TM gap above band 7 of a hexagonal photonic crystal of round rods, with plane group p6mm

Light in the plane of an infinite crystal obeys −∇²E = (2πν)² εE, for the field perpendicular to the plane, where ν is 1 over the vacuum wavelength. The cell is spanned by two unit vectors 120° apart. With centres in fractional coordinates, ε = 4 in discs of radius 0.19 centred at (1/3, 2/3) and (2/3, 1/3); and ε = 1 elsewhere. Bound max ν₇(k) and min ν₈(k) over the Brillouin zone.

Bounds, including that on |k|, are rounded outwards (lower ones down, upper ones up). So are the percentages that bound gap/midgap, which come from the printed bounds on ν.

Wave vectors are listed in the reciprocal basis, so exp(2πi G·r) is periodic for integers G = (h, j), and |G|² = (4/3)[h² + hj + j²]. The discs fill f = 2×π×0.19²/(√3/2) ≈ 0.2619 of the cell. So ε has mean 1.786 and Fourier coefficients 3 × f F S, where F = 2J₁(x)/x at x = 2π|G| × radius, and S is the mean of exp(−2πi G·r) over the centres. These are the first few, with each entry calculated from unrounded values:

G | G² | x | F | S | coefficient
(1, 0) | 4/3 | 1.38 | 0.781 | −0.5 | −0.307
(1, 1) | 4 | 2.39 | 0.438 | 1 | 0.344
(2, 0) | 16/3 | 2.76 | 0.307 | −0.5 | −0.121
(2, 1) | 28/3 | 3.65 | 0.042 | −0.5 | −0.016
(3, 0) | 12 | 4.14 | −0.056 | 1 | −0.044
(2, 2) | 16 | 4.78 | −0.123 | 1 | −0.097
(3, 1) | 52/3 | 4.97 | −0.130 | −0.5 | 0.051

Write [g] for a function's matrix in the kept plane waves. Ritz's method, with [ε], gives upper bounds. By Cauchy–Schwarz, multiplication by a positive g is at least the operator that is [1/g]⁻¹ on those waves and 0 on the rest. Apply that to g = c − ε, with a constant c > 4. The omitted waves then decouple and see ε = c. So replacing [ε] by c − [1/g]⁻¹ gives lower bounds, so long as each omitted wave has |k + G|² ≥ cν².

Symmetry and time reversal leave 1/12 of the zone, a triangle with corners Γ = (0, 0), M = (1/2, 0) and K = (1/3, 1/3). There |k| ≤ 0.667, so c = (least omitted |G| − 0.667)²/1.44², rounded down, serves up to ν = 1.44. Where a coarse search puts the edges:

waves | next G² | c | ν₇ at (3/8, 0) | ν₈ at (1/6, 1/6) | time
13 | 16/3 | 1.3 | ≤ 1.194, no lower bound | ≤ 1.317, no lower bound | 3 ms
43 | 52/3 | 5.89 | [1.088, 1.121] | [1.211, 1.251] | 9 ms
121 | 48 | 18.9 | [1.1135, 1.1170] | [1.2398, 1.2433] | 29 ms
349 | 388/3 | 55.2 | [1.11588, 1.11648] | [1.24197, 1.24253] | 0.3 s

With 349 waves, the symmetry points and corners have:

k | vacuum ν² | ν₇ | ν₈
Γ | 0, 4/3 (×6), 4 (×6) | [0.954, 0.956] | [1.334, 1.335]
M | 1/3 (×2), 1 (×2), 7/3 (×4) | [1.096, 1.097] | [1.294, 1.296]
K | 4/9 (×3), 16/9 (×3), 28/9 (×6) | [1.088, 1.090] | [1.357, 1.358]

The quadratic form is convex in k. So on a triangle, the top Ritz value in the centre's seven lowest states is greatest at a corner, and bounds ν₇ from above. Five triangles give ν₇ ≤ 1.1428:

corners | its ν there
Γ, (1/4, 0), (1/6, 1/6) | 0.9626, 1.1044, 1.1287
(1/6, 1/6), (1/3, 1/12), (1/4, 1/4) | 1.1298, 1.1185, 1.1025
(1/4, 0), M, (1/6, 1/6) | 1.1236, 1.1428, 1.1247
(1/4, 1/4), (1/3, 1/12), K | 1.0905, 1.1297, 1.1057
(1/3, 1/12), M, K | 1.1236, 1.1181, 1.1161

For ν₈, take the lower-bound form, replace it by its tangent in k at the centre, and add a large penalty, of rank seven, on its own seven lowest states there. The least eigenvalue is then at most ν₈², and concave in k, so it's least at a corner. Five triangles give ν₈ ≥ 1.2202:

corners | its ν there
Γ, (1/4, 0), (1/6, 1/6) | 1.3158, 1.2449, 1.2202
(1/6, 1/6), (1/3, 1/12), (1/4, 1/4) | 1.2225, 1.2522, 1.2690
(1/4, 0), M, (1/6, 1/6) | 1.2287, 1.2463, 1.2256
(1/4, 1/4), (1/3, 1/12), K | 1.2798, 1.2404, 1.3441
(1/3, 1/12), M, K | 1.2470, 1.2695, 1.3287

Now bisect the worst cell repeatedly, each half keeping its parent's bound if that is better.

triangles | max ν₇ ≤ | min ν₈ ≥ | gap/midgap ≥ | time
1 + 1 | 1.1915 | 1.1117 | not proved | 0.1 s
5 + 5 | 1.1428 | 1.2202 | 6.5% | 0.6 s
20 + 20 | 1.1222 | 1.2369 | 9.7% | 2.7 s
80 + 80 | 1.1194 | 1.2405 | 10.2% | 11 s
80 + 240 | 1.1194 | 1.2405 | 10.2% | 27 s

So 1.1194 < ν < 1.2405 has no TM mode. Conversely ν₇ ≥ 1.1187 at (11/32, 0) and ν₈ ≤ 1.2412 at (3/16, 11/64), which encloses both edges and limits the ratio to 10.4%. Before rounding, the cutoff's uncertainty in those two levels makes up 92% of the enclosures' combined width. Those two Ritz states hold 66% and 44% of their electric energy where ε = 4.

TE modes fill this gap: band 7 runs from below 1.005 at Γ to above 1.332 at K.

With 151 waves and other sizes:

radius | max ν₇ | min ν₈
0.16 | [1.201, 1.210] | [1.282, 1.285]
0.18 | [1.138, 1.146] | [1.256, 1.260]
0.2 | [1.094, 1.099] | [1.215, 1.221]
0.22 | [1.062, 1.066] | [1.161, 1.168]

Raising ε anywhere lowers every frequency, so 1.146 < ν < 1.215 stays free of TM modes even if each radius errs independently by up to 0.01.